Sharing the kinetic energy among the terms of the potential −0.5/√r + 10 ln r + √r

In the continuum in three dimensions, H = −∇² + V(r) (ħ = 1, mass ½), with V(r) = −0.5/√r + 10 ln r + √r. Bound the lowest level E for ℓ = 0, ℓ = 4 and ℓ = 6 by splitting H into three one-term problems. Errors, in brackets, are relative to the kinetic energy.

Bounds are rounded outwards (lower ones down, upper ones up), and the scaled levels ε are rounded down. Errors come from the printed numbers.

Give each term a share x of T = −∇². The lowest level of a sum is at least the sum of the lowest levels, which by scaling are 0.5^(4/3) ε/x^(1/3) for −0.5/√r, 10[ε − ½ ln(10/x)] for 10 ln r and x^(1/5) ε for √r. Each ε is the level for coefficients of unit size. It depends on λ, where the centrifugal term is (λ² − ¼)/r². Validated node counts bound ε from below. The best shares make ⟨T⟩ equal in the pieces' own ground states. Next, λ²/r² can have its own shares y, so that a piece's kinetic part is proportional to x(−d²/dr² − 1/(4r²)) + yλ²/r², and its own λ is λ√(y/x). The best y make the pieces agree on ⟨1/r²⟩ too. Moments are uncertified, as is a piece's slack, which is its energy in the true state minus its lowest level. Errors are measured from the middle of the true level's interval.

For ℓ = 0, λ = 0.5, and the true level has −1.02315 < E < −1.02314, ⟨T⟩ ≈ 5.37 and ⟨1/r²⟩ ≈ 8.73. With ε = −0.438042, 1.04433 and 1.83339, equal shares give −0.251 − 6.563 + 1.472, or E ≥ −5.35 (81%), and ⟨T⟩ ≈ 0.251, 15.0 and 0.883. Shares 0.0335, 0.9316 and 0.0349 give −0.53925 − 1.42388 + 0.93717, or E ≥ −1.0260 (0.053%), with ⟨T⟩ ≈ 5.37, 5.37 and 5.37, and ⟨1/r²⟩ ≈ 9.51, 8.73 and 8.17. With both kinds of share:
term | x | y | own λ | ε | level | ⟨1/r²⟩
−0.5/√r | 0.029 | 0.0397 | 0.58501 | −0.417317 | −0.53905 | 8.74
10 ln r | 0.933 | 0.9299 | 0.49917 | 1.04365 | −1.42318 | 8.73
√r | 0.038 | 0.0304 | 0.44721 | 1.80359 | 0.93777 | 8.74
This sums to E ≥ −1.0245 (0.025%), so y removes 53% of the error. The radial function exp(−½(r/b)²) has ⟨H⟩ ≈ 1.5/b² − 0.511383/√b + 0.18245 + 10 ln b + 1.03705√b. At b = 0.529 that is 5.360 − 0.703 − 6.185 + 0.754, so E ≤ −0.77 (4.7%). The radial function exp(−½(r/b)^1.4) has ⟨H⟩ ≈ 0.716131/b² − 0.433867/√b + 3.65014 + 10 ln b + 1.2434532√b. At b = 0.365 that is 5.37535 − 0.71814 − 6.42844 + 0.75124, so E ≤ −1.0199 (0.060%).

For ℓ = 4, λ = 4.5, and the true level has 14.646162 < E < 14.646163, ⟨T⟩ ≈ 5.46 and ⟨1/r²⟩ ≈ 0.233. With ε = −0.159171, 2.49711 and 3.21233, equal shares give −0.091 + 7.965 + 2.579, or E ≥ 10.45 (77%), and ⟨T⟩ ≈ 0.0911, 15.0 and 1.55. Shares 0.0155, 0.9156 and 0.0689 give −0.253346 + 13.017296 + 1.881326, or E ≥ 14.64527 (0.016%), with ⟨T⟩ ≈ 5.45, 5.46 and 5.46, and ⟨1/r²⟩ ≈ 0.237, 0.233 and 0.229. With both kinds of share:
term | x | y | own λ | ε | level | ⟨1/r²⟩
−0.5/√r | 0.012 | 0.016 | 5.1962 | −0.146192 | −0.253410 | 0.233
10 ln r | 0.905 | 0.9173 | 4.5305 | 2.50294 | 13.017373 | 0.233
√r | 0.083 | 0.0667 | 4.0340 | 3.09615 | 1.882078 | 0.233
This sums to E ≥ 14.64604 (0.0022%), so y removes 86% of the error. The radial function r⁴ exp(−½(r/b)^1.4) has ⟨H⟩ ≈ 1.5668685/b² − 0.247248/√b + 14.260278 + 10 ln b + 2.0575847√b. At b = 0.536 that is 5.453847 − 0.337715 + 8.024067 + 1.506399, so E ≤ 14.64660 (0.0080%).

For ℓ = 6, λ = 6.5, and the true level has 18.2066013 < E < 18.2066014, ⟨T⟩ ≈ 5.51 and ⟨1/r²⟩ ≈ 0.118. With ε = −0.127737, 2.82191 and 3.65155, equal shares give −0.073 + 11.213 + 2.931, or E ≥ 14.07 (75%), and ⟨T⟩ ≈ 0.0731, 15.0 and 1.76. Shares 0.013, 0.9071 and 0.0799 give −0.215590 + 16.218662 + 2.202859, or E ≥ 18.20593 (0.012%), with ⟨T⟩ ≈ 5.53, 5.51 and 5.51, and ⟨1/r²⟩ ≈ 0.120, 0.118 and 0.116. With both kinds of share:
term | x | y | own λ | ε | level | ⟨1/r²⟩
−0.5/√r | 0.0098 | 0.0134 | 7.6007 | −0.116056 | −0.2152215 | 0.117
10 ln r | 0.8942 | 0.9084 | 6.5514 | 2.82901 | 16.2180455 | 0.118
√r | 0.096 | 0.0782 | 5.8665 | 3.52125 | 2.2036931 | 0.117
This sums to E ≥ 18.206517 (0.0015%), so y removes 87% of the error. The radial function r⁶ exp(−½(r/b)^1.4) has ⟨H⟩ ≈ 1.8784338/b² − 0.219391/√b + 16.601329 + 10 ln b + 2.30766√b. At b = 0.584 that is 5.507699 − 0.287086 + 11.222786 + 1.763511, so E ≤ 18.20691 (0.0056%).